Which solvable potential comes closest to a Coulomb potential with an exponential core?

In the continuum in three dimensions, H = −½∇² + V(r) in atomic units, with V(r) = −1/r + 0.5e^(−0.5r). With n radial nodes, bound the levels (n = 0, ℓ = 0), (n = 0, ℓ = 1), (n = 1, ℓ = 0) and (n = 0, ℓ = 2) by pointwise comparison with solvable potentials. Errors, in brackets, are relative to the binding energy.

Bounds are rounded outwards (lower ones down, upper ones up). Errors and the gap come from the printed numbers.

Let U be V plus the centrifugal term. If U − W ≥ c everywhere, min–max puts each level above c plus W's level, and U − W ≤ c puts it below. Each c is proved in interval arithmetic, for rounded parameters. Only some of the forms tried are listed. On each side the last is the best, leaving aside any that barely improves on a simpler one. Errors are measured from the middle of the node count's interval.

For n = 0, ℓ = 0, U = −1/r + 0.5e^(−0.5r), and a validated node count gives −0.26114 < E < −0.26113.
- The Kratzer form, W = ½[s(s − 1)/r² − b/r], has the level ½[−b²/(2n + 2s)²]. With s = 0.85 and b = 1.33: W = −0.06375/r² − 0.665/r and U − W ≥ −0.0318, tightest at r ≈ 0.43 and 7.7. Adding ½[−(1.33/1.7)²] ≈ −0.3060 gives E ≥ −0.338 (29%).
- The Eckart form, W = ½[s(s − 1)α²/sinh²(αr) − bα coth(αr)], has the level ½[−b²/(2n + 2s)² − α²(n + s)²] if b > 2α(n + s)². With α = 0.56, s = 0.98 and b = 1.86: W = −0.00307328/sinh²(0.56r) − 0.5208 coth(0.56r) and U − W ≥ 0.33047, tightest at r ≈ 2.0. Adding ½[−(1.86/1.96)² − 0.5488²] ≈ −0.600872 gives E ≥ −0.2705 (3.6%).
- The oscillator form, W = ½[s(s − 1)/r² + b²r²], has the level ½[b(4n + 2s + 1)]. With s = 1 and b = 0.0669: W = 0.002237805r² and U − W ≤ −0.2145, tightest at r ≈ 4.7. Adding ½[0.0669·3] ≈ 0.1004 gives E ≤ −0.114 (56%).
- Coulomb, with s = 1 and b = 1.58: W = −0.79/r and U − W ≤ 0.0997, tightest at r ≈ 1.3. Adding ½[−(1.58/2)²] ≈ −0.3121 gives E ≤ −0.212 (19%).
- From above, the search found no gain from moving s away from 1 in the Coulomb and oscillator forms.
The gap is 22%. This is how far the two best curves lie from U:
r | 0.34 | 0.82 | 1.7 | 3.2 | 5.2
probability inside r | 2% | 15% | 49% | 85% | 98%
Eckart, below | 0.0022 | 0.0082 | 0.0007 | 0.0089 | 0.0383
Coulomb, above | 0.2955 | 0.0240 | 0.0095 | 0.0644 | 0.1029

For n = 0, ℓ = 1, U = −1/r + 0.5e^(−0.5r) + 1/r², and a validated node count gives −0.081346 < E < −0.081345.
- Kratzer, with s = 1.93 and b = 1.17: W = 0.89745/r² − 0.585/r and U − W ≥ −0.04213, tightest at r ≈ 6.8. Adding ½[−(1.17/3.86)²] ≈ −0.04594 gives E ≥ −0.0881 (8.3%).
- The Pöschl–Teller form, W = ½[α²s(s − 1)/sinh²(αr) − α²b(b + 1) sech²(αr)], has the level ½[−α²(b − s − 2n)²] if b > s + 2n. With α = 0.11, s = 1.47 and b = 3.77: W = 0.004179945/sinh²(0.11r) − 0.108796545 sech²(0.11r) and U − W ≥ −0.049928, tightest at r ≈ 9.0. Adding ½[−(0.11·2.3)²] ≈ −0.032005 gives E ≥ −0.08194 (0.73%).
- Pöschl–Teller, with α = 0.086, s = 2 and b = 6.43: W = 0.007396/sinh²(0.086r) − 0.1766715802 sech²(0.086r) and U − W ≤ 0.00032, tightest at r ≈ 7.6 and ∞. Adding ½[−(0.086·4.43)²] ≈ −0.07257 gives E ≤ −0.0722 (11%).
- Kratzer, with s = 2.92 and b = 2.35: W = 2.8032/r² − 1.175/r and U − W ≤ 0.00427, tightest at r ≈ 5.4 and 20. Adding ½[−(2.35/5.84)²] ≈ −0.08096 gives E ≤ −0.0766 (5.8%).
- The trigonometric Rosen–Morse form, W = ½[s(s − 1)α²/sin²(αr) − bα cot(αr)], has the level ½[−b²/(2n + 2s)² + α²(n + s)²] inside a wall at π/α. With α = 0.12, s = 2.09 and b = 0.992: W = 0.01640232/sin²(0.12r) − 0.05952 cot(0.12r) and U − W ≤ −0.08235, tightest at r ≈ 3.8 and 9.7. Adding ½[0.2508² − (0.992/4.18)²] ≈ 0.00329 gives E ≤ −0.0790 (2.9%).

For n = 1, ℓ = 0, U = −1/r + 0.5e^(−0.5r), and a validated node count gives −0.08753 < E < −0.08752.
- Pöschl–Teller, with α = 0.56, s = 0.6 and b = 2.68: W = −0.037632/sinh²(0.56r) − 1.54642432 sech²(0.56r) and U − W ≥ −0.13671, tightest at r ≈ 0.25 and 5.3. Adding ½[−(0.56·0.08)²] ≈ −0.00100 gives E ≥ −0.1378 (57%).
- Coulomb, with s = 1 and b = 2: W = −1/r and U − W ≥ 0, tightest at r = ∞. Adding ½[−(2/4)²] ≈ −0.12500 gives E ≥ −0.1250 (43%).
- Kratzer, with s = 0.86 and b = 1.35: W = −0.0602/r² − 0.675/r and U − W ≥ −0.03056, tightest at r ≈ 7.8. Adding ½[−(1.35/3.72)²] ≈ −0.06585 gives E ≥ −0.0965 (10%).
- Coulomb, with s = 1 and b = 1.26: W = −0.63/r and U − W ≤ 0, tightest at r ≈ 2.0 and ∞. Adding ½[−(1.26/4)²] ≈ −0.04961 gives E ≤ −0.0496 (43%).
- Kratzer, with s = 2.24 and b = 2.15: W = 1.3888/r² − 1.075/r and U − W ≤ 0.00102, tightest at r ≈ 4.6 and 37. Adding ½[−(2.15/6.48)²] ≈ −0.05504 gives E ≤ −0.0540 (38%).
- Trigonometric Rosen–Morse, with α = 0.11, s = 1 and b = 0.954: W = −0.05247 cot(0.11r) and U − W ≤ −0.06857, tightest at r ≈ 3.0 and 12. Adding ½[0.22² − (0.954/4)²] ≈ −0.00424 gives E ≤ −0.0728 (17%).

For n = 0, ℓ = 2, U = −1/r + 0.5e^(−0.5r) + 3/r², and a validated node count gives −0.048729 < E < −0.048728.
- Kratzer, with s = 2.99 and b = 1.71: W = 2.97505/r² − 0.855/r and U − W ≥ −0.01097, tightest at r ≈ 11. Adding ½[−(1.71/5.98)²] ≈ −0.04088 gives E ≥ −0.0519 (6.5%).
- Pöschl–Teller, with α = 0.092, s = 2.56 and b = 4.32: W = 0.0169009152/sinh²(0.092r) − 0.0972615168 sech²(0.092r) and U − W ≥ −0.036165, tightest at r ≈ 7.0 and 15. Adding ½[−(0.092·1.76)²] ≈ −0.013109 gives E ≥ −0.04928 (1.1%).
- Oscillator, with s = 3 and b = 0.0207: W = 3/r² + 0.000214245r² and U − W ≤ −0.11237, tightest at r ≈ 13. Adding ½[0.0207·7] ≈ 0.07245 gives E ≤ −0.0399 (18%).
- Pöschl–Teller, with α = 0.065, s = 3 and b = 7.55: W = 0.012675/sinh²(0.065r) − 0.13636715625 sech²(0.065r) and U − W ≤ 0.00005, tightest at r ≈ 11 and ∞. Adding ½[−(0.065·4.55)²] ≈ −0.04373 gives E ≤ −0.0436 (11%).
- Kratzer, with s = 3.77 and b = 2.54: W = 5.22145/r² − 1.27/r and U − W ≤ 0.008411, tightest at r ≈ 14. Adding ½[−(2.54/7.54)²] ≈ −0.0567407 gives E ≤ −0.04832 (0.84%).

By these comparisons, the step from (n = 1, ℓ = 0) up to (n = 0, ℓ = 1) is between −0.010 and 0.018, which leaves their order open.